Exactly solvable pieces for the spin-1/2 Heisenberg model on the bond-decorated trellis lattice, J = (−1/2, 1, 1/3)

Spins 1/2 sit on the infinite trellis lattice with an extra site on every bond. Its 2D cell has seven sites (A1, A2, B1, B2, C1, C2, D), and B2(1,0) is B2 shifted by (1,0) cells. Each cell's ten bonds form three symmetry classes:
class 1, J₁ = −1/2: A1–B2, A1–B2(1,0), A2–B1, A2–B1(−1,0) (making chains)
class 2, J₂ = 1: A1–C1, A1–C2, A2–C1, A2–C2(−1,0) (making chains)
class 3, J₃ = 1/3: A1–D, A2–D(0,−1) (making three-site paths)
H = Σ J Sᵢ·Sⱼ counts each bond once, with ħ = 1. Bound the ground-state energy per site, e.

Decimal bounds are rounded outwards (lower ones down, upper ones up). Gaps and percentages come from the printed numbers.

Let cₖ be the mean of ⟨S·S⟩ over class k. The classes have 4/7, 4/7 and 2/7 bonds per site, so e = −(2/7)c₁ + (4/7)c₂ + (2/21)c₃. An operator inequality on a small piece, averaged over its symmetry copies, constrains c₁, c₂ and c₃ in any state. Minimizing e under such constraints gives a lower bound. A piece's sites are numbered as listed, and a sum of spins shares its letter with its quantum number.

Single bonds allow −3/4 ≤ c₁, c₂, c₃ ≤ 1/4, so e ≥ −4/7, with the optimum c = (1/4, −3/4, −3/4).

Stars.
(a) On the two-arm star {A1, C1, C2}, K = S₂+S₃ and T = S₁+K give S₁·K = (1/2)T(T+1) − (1/2)K(K+1) − 3/8, with minimum −1 at (K, T) = (1, 1/2) (next 0 at (0, 1/2), then 1/2 at (1, 3/2)). Its two bonds of class 2 give 2c₂ ≥ −1, which the last optimum's −3/2 violates.
(b) On the three-arm star {A1, C1, C2, D}, K = S₂+S₃+S₄ and T = S₁+K give S₁·K = (1/2)T(T+1) − (1/2)K(K+1) − 3/8, with minimum −5/4 at (K, T) = (3/2, 1) (next −3/4 at (1/2, 0), then 1/4 at (1/2, 1)). Its bonds 1–2, 1–3 (class 2) and 1–4 (class 3) give 2c₂ + c₃ ≥ −5/4, which the last optimum's −9/4 violates.
By c₁ ≤ 1/4, (a) and (b), e = (2/7)(−c₁) + (4/21)(2c₂) + (2/21)(2c₂ + c₃) ≥ −1/14 − 4/21 − 5/42 = −8/21, now at c = (1/4, −1/2, −1/4).

Trial states give upper bounds.
Put C1, C2 and D down and A1, A2, B1 and B2 up in every cell. Then 0 of 4, 4 of 4 and 2 of 2 bonds are antiparallel, so c = (1/4, −1/4, −1/4) and e ≤ −5/21 < −0.2380.
On each antiparallel bond of class 2, with i up and j down, now apply exp(−2iθ SˣᵢSʸⱼ), and write s = sin θ, u = cos θ. These gates commute, and a partner of spin S shortens a site's mean spin by u^(2S). Summing 2S over a site's partners gives m = 2 (A1, A2, C1, C2) and 0 (B1, B2, D). With g = uᵐ⁻¹, a gated bond's ⟨S·S⟩ is multiplied by gᵢgⱼ + s(gᵢ + gⱼ), and any other's by u^(2S) for each partner that its ends don't share:
  c₁ = (1/4)u²
  c₂ = −(1/4)u² − (1/2)su
  c₃ = −(1/4)u²
At s = 0.42, c ≈ (0.20590, −0.39648, −0.20590) and e ≤ −0.3049.
Or isolate the bonds {A1, C2} and {A2, C1}, repeated in every cell, and leave the other three spins unpolarized. Rotation-averaged ground states make all other bonds vanish. So e ≤ (−2 × 3/4)/7 = −3/14 < −0.2142.

Each row keeps the pieces above it, except in the last column. Gaps run from the exact fractions above to the −0.3049 of the gated state, relative to its magnitude.
pieces added | inequalities kept for these pieces (the strongest for each left side) | e ≥ | gap | e ≥ from these and single bonds
single bonds | 6 | −0.5715 | 87% | −0.5715
stars | 14 | −0.3810 | 25% | −0.3810
Of the inequalities kept in all rows together, twelve aren't printed above, as no bound in the table needs them.

So −0.3810 ≤ e ≤ −0.3049. The gated state leaves slack 0.0441 in c₁ ≤ 1/4, 0.2070 in (a) and 0.2511 in (b). Multiplied by 2/7, 4/21 and 2/21, that is 17%, 52% and 31% of the gap of 0.0761. With e ≤ −0.3049, the inequalities above force c₁ ≥ −0.017; −0.500 ≤ c₂ ≤ −0.300; c₃ ≥ −0.650. Separable pairs have c₂ ≥ −1/4, so there are entangled bonds in class 2.

Varying J₃ alone also uses:
  2c₃ ≥ −1, from equal weights on the two-arm star {D, A1, A2(0,1)}
The bound is then a broken line:
J₃ | optimal c | e ≥
0 to 1 | (1/4, −1/2, −1/4) | −5/14 − (1/14)J₃
1 to 2 | (1/4, −3/8, −1/2) | −2/7 − (1/7)J₃